Pairing of 8 active electrons in Hückel levels of a truncated icosahedron: quasi-spin bounds

Above a frozen core, the model keeps seven levels (g_u, g_g+h_g, h_u, t_1u, t_1g, h_g, t_2u) at ε = 0, 0.56, 0.94, 1.7, 1.94, 2.86, 3 (in model units), with room for 4, 9, 5, 3, 3, 5, 3 time-reversed pairs. Of the 8 electrons, one in g_g+h_g and one in t_1u stay unpaired (seniority 2), and their fixed energy 2.26 is left out. With p_j pairs in level j, and S₊ = Σ S_j₊ creating a pair in any state,
H = 1.12 p₂ + 1.88 p₃ + 3.4 p₄ + 3.88 p₅ + 5.72 p₆ + 6 p₇ − G S₊S₋, G = 0.25.
Bound the lowest energy E in this sector.

Bounds are rounded outwards (lower ones down, upper ones up), and the terms that go into them to the safe side. Gaps come from the printed numbers, unless stated otherwise.

Blocking leaves Ω = 4, 8, 5, 2, 3, 5, 3 places for 3 pairs. The levels are quasi-spins 2, 4, 5/2, 1, 3/2, 5/2, 3/2, with S_j₊S_j₋ = p_j(Ω_j − p_j + 1). The Fermi sea p = (3, 0, 0, 0, 0, 0, 0) gives E ≤ 0 − 0.25·(3·2) = −1.5. The total quasi-spin is ≤ 15, so its Casimir gives S₊S₋ ≤ 3·28 = 84 and E ≥ 0 − 0.25·84 = −21. The state φ that attains 84 fills each level to 1/10, and has energy (1/10)·83.4 − 21 ≤ −12.66.

Cauchy–Schwarz. With weights w = 0.193, 0.307, 0.177, 0.058, 0.083, 0.115, 0.067 of sum 1, S₊S₋ ≤ Σ S_j₊S_j₋/w_j, so H ≥ Σ f_j(p_j) with convex f_j:
f₁ = −(0.25/0.193) p(5 − p), increments −5.18, −2.59, 0, 2.59
f₂ = 1.12 p − (0.25/0.307) p(9 − p), increments −5.39, −3.77, −2.14, −0.51, 1.12, 2.75, 4.38, 6.01
f₃ = 1.88 p − (0.25/0.177) p(6 − p), increments −5.18, −2.36, 0.47, 3.29, 6.12
f₄ = 3.4 p − (0.25/0.058) p(3 − p), increments −5.22, 3.40
f₅ = 3.88 p − (0.25/0.083) p(4 − p), increments −5.16, 0.87, 6.89
f₆ = 5.72 p − (0.25/0.115) p(6 − p), increments −5.15, −0.80, 3.55, 7.89, 12.24
f₇ = 6 p − (0.25/0.067) p(4 − p), increments −5.19, 2.27, 9.73
The 3 smallest increments end at −5.19 (next: −5.18) and give p = (0, 1, 0, 1, 0, 0, 1), so E ≥ 0 − 5.395 + 0 − 5.221 + 0 + 0 − 5.195 ≥ −15.82.

Cooper pairs as bosons. Since p_j ≥ S_j₊S_j₋/Ω_j, Cauchy–Schwarz shows that each pair has at least the energy z, for any z < 0 with G Σ Ω_j/(2ε_j − z) ≤ 1. At z = −5.253 that sum is 0.25·(4/5.253 + 8/6.373 + 5/7.133 + 2/8.653 + 3/9.133 + 5/10.973 + 3/11.253) < 1, so E ≥ 3·(−5.253) ≥ −15.76.

Two-level pieces. Write H as a sum of six pieces, each with one step of the spectrum and a share of G, so that E is at least the sum of their minima. With q pairs above level k, a piece is tridiagonal in q, for two quasi-spins that Perron–Frobenius makes maximal.
k | piece | quasi-spins | q | lowest ≥
1 | 1.12 q − 0.0625 S₊S₋ | 2, 13 | 0 to 3 | −2.655
2 | 0.76 q − 0.0425 S₊S₋ | 6, 9 | 0 to 3 | −2.518
3 | 1.52 q − 0.0675 S₊S₋ | 17/2, 13/2 | 0 to 3 | −4.359
4 | 0.48 q − 0.02 S₊S₋ | 19/2, 11/2 | 0 to 3 | −1.347
5 | 1.84 q − 0.055 S₊S₋ | 11, 4 | 0 to 3 | −3.855
6 | 0.28 q − 0.0025 S₊S₋ | 27/2, 3/2 | 0 to 3 | −0.192
Piece 1 has diagonal (−0.375, −0.88, −1.135, −1.14) and off-diagonal −0.0625·(√156, √300, √288). Shifted by 2.655, its pivots are 2.28, 1.51, 0.743, 0.00037 > 0.
Piece 2 has diagonal (−1.275, −0.94, −0.435, 0.24) and off-diagonal −0.0425·(√540, √748, 24). Shifted by 2.518, its pivots are 1.24, 0.793, 0.380, 0.019 > 0.
Piece 3 has diagonal (−3.0375, −1.5175, 0.2725, 2.3325) and off-diagonal −0.0675·(√585, √768, √561). Shifted by 4.359, its pivots are 1.32, 0.825, 0.388, 0.099 > 0.
Summing all six, E ≥ −14.93.

Barta. No off-diagonal element of H is positive, so E is at least the least local energy Hψ/ψ of any ψ > 0. With the amplitude Π x_j^p_j on each placement of the 3 pairs, Hψ/ψ = Σ 2ε_j p_j − G[3 + (Σ p_j/x_j)(Σ (Ω_j − p_j) x_j)]. For x = 1, 0.8242, 0.7364, 0.607, 0.5751, 0.4787, 0.4668, the five lowest of the 83 fillings p and the highest are
(0, 0, 0, 0, 3, 0, 0): 11.64 − 0.25·(3 + 5.2165·19.2835) ≥ −14.259
(0, 3, 0, 0, 0, 0, 0): 3.36 − 0.25·(3 + 3.6399·18.5362) ≥ −14.258
(0, 0, 3, 0, 0, 0, 0): 5.64 − 0.25·(3 + 4.0739·18.7996) ≥ −14.257
(0, 0, 0, 2, 1, 0, 0): 10.68 − 0.25·(3 + 5.03373·19.2197) ≥ −14.257
(0, 0, 0, 1, 2, 0, 0): 11.16 − 0.25·(3 + 5.12511·19.2516) ≥ −14.257
(1, 0, 0, 0, 0, 0, 2): 12 − 0.25·(3 + 5.2845·19.0752) ≥ −13.951
So E ≥ −14.259.

The projected BCS state (S₁₊ + 0.83 S₂₊ + 0.74 S₃₊ + 0.61 S₄₊ + 0.58 S₅₊ + 0.48 S₆₊ + 0.46 S₇₊)³|blocked⟩/3! has a squared norm of about 577, the t³ coefficient of (1 + t)⁴ (1 + 0.6889 t)⁸ (1 + 0.5476 t)⁵ (1 + 0.3721 t)² (1 + 0.3364 t)³ (1 + 0.2304 t)⁵ (1 + 0.2116 t)³. It has ⟨p⟩ ≈ 0.726, 1.04, 0.527, 0.147, 0.200, 0.231, 0.128 and, from unrounded values, Σ 2ε_j⟨p_j⟩ ≤ 5.5217 and ⟨S₊S₋⟩ ≥ 78.76246, so E ≤ 5.5217 − 0.25·78.76246 ≤ −14.1689. Barta's least and greatest local energies Hψ/ψ for a converged ψ > 0 (83 components, 30 ms) give −14.1695 ≤ E ≤ −14.1694, with ⟨p⟩ ≈ 0.727, 1.04, 0.530, 0.146, 0.197, 0.228, 0.130. That upper bound is a gain of 12.6694 on the sea, of which this projected state misses 0.0039%.

The column G = 0.25 gives the gap from each lower bound above to −14.1694, as a share of that gain. The other two use their own gains, and retuned, unrounded bounds.
method | G = 0.0625 | G = 0.25 | G = 1 | time
Casimir | 499% | 54% | 11% | <1 ms
Cauchy–Schwarz | 24% | 13% | 8.6% | 60 ms
bosons | 69% | 13% | 8.0% | 0.2 s
two-level pieces | 101% | 6.0% | 0.32% | 0.2 s
Barta | 23% | 0.71% | 0.041% | 40 ms